The mixture A₂₀B₂ in a one-dimensional trap, with contact forces

20 bosons A of mass 1 and two bosons B of mass 1 move in ℝ, each with p²/2m + ½mx² (ħ = ω = 1). A pair at distance r has V = 0 for AA, V = −0.15δ(r) for AB and V = 0.1δ(r) for BB. E is the ground-state energy.

Bounds, including those on the pairs' levels, are rounded outwards (lower ones down, upper ones up). The gap and percentages come from the printed numbers.

The total mass is 20 + 2 = 22. Post's identity makes H − 1/2 a sum of pair terms ½wp² + ½kr² + V, with k = mm′/22 and w = (m + m′)²/(22mm′). For gδ(r) the lowest level is η√(wk), where 2Γ(¾ − η/2)/Γ(¼ − η/2) = −γ and γ = g/(w³k)^¼.
pair | number | k | w | √(wk) | γ | η | level ≥
AA | 190 | 1/22 | 2/11 | 0.09091 | 0 | 0.5000 | 0.0454
AB | 40 | 1/22 | 2/11 | 0.09091 | −1.1667 | −0.5496 | −0.0500
BB | 1 | 1/22 | 2/11 | 0.09091 | 0.7778 | 0.8292 | 0.0753
So E ≥ 0.5 + 190 × 0.0454 − 40 × 0.0500 + 0.0753 = 7.2013.

The internal kinetic energy of A₂₀ and B₂ can be reshared, since any normalized mix of pᵢ − P/N, pⱼ − P′/N′ and two species' relative momentum is conjugate to r, with P and P′ their total momenta. A share s from N bosons of total mass M gives like pairs w = 4s/M, and n unlike pairs √w = Σ√(s(N − 1)²/Mn) + √((M + M′)²/22MM′n). A gives 0.711 (was 10/11) to AA and 0.289 (was 1/11) to AB; B gives 0.965 (was 10/11) to AB and 0.035 (was 1/11) to BB (20 ms to optimize).
pair | w, rounded down | √(wk) | γ | η | level ≥
AA | 0.711 × 1/5 ≥ 0.14220 | 0.080397 | 0 | 0.50000 | 0.0401
AB | [√(0.289 × 361/800) + √(0.965 × 1/80) + √(11/800)]² ≥ 0.34599 | 0.1254 | −0.7201 | −0.0422 | −0.0053
BB | 0.035 × 2 ≥ 0.070000 | 0.05641 | 1.5914 | 1.0205 | 0.0575
Now E ≥ 0.5 + 190 × 0.0401 − 40 × 0.0053 + 0.0575 = 7.9645.

From above take exp(−½Σar²), with a = 0.047 for AA, 0.079 for AB and 0.027 for BB. A pair has ⟨r²⟩ = (1/2)R and ⟨δ⟩ = 1/√(πR), where R is its resistance in a network of conductances a. Modes within A have stiffness 20 × 0.047 + 2 × 0.079 = 1.098 and within B have stiffness 20 × 0.079 + 2 × 0.027 = 1.634. Energies are rounded up.
pair | R | (1/4)a(1/m + 1/m′) | (1/4)kR | ⟨V⟩ | all such pairs
AA | 2/1.098 ≈ 1.821 | 0.02350 | 0.02070 | 0 | 8.39800
AB | (19/20)/1.098 + (1/2)/1.634 + 1/3.160 ≈ 1.4877 | 0.03950 | 0.01691 | −0.06938 | −0.51880
BB | 2/1.634 ≈ 1.224 | 0.01350 | 0.01391 | 0.05100 | 0.07841
With the centre of mass, E ≤ 8.4577.

So 7.9645 ≤ E ≤ 8.4577. The gap 0.4932 is 17% of the trial state's Σ|⟨V⟩| = 2.83, and resharing closed 61% of Post's. Gaussians of the unrounded widths overshoot the reshared levels by totals of 0.0222 for AA, 0.4389 for AB and 0.0217 for BB, leaving 0.0104 for the trial state's extra kinetic energy and rounding. Attraction wins, as E is below the free 11.

Changing only AB gives:
V for AB | A's share to AB | Post | reshared | upper
0.15δ(r) | 0.097 | 12.597 | 12.607 | 13.210
−0.075δ(r) | 0.177 | 9.505 | 9.631 | 9.797
−0.3δ(r) | 0.506 | −0.543 | 4.150 | 5.516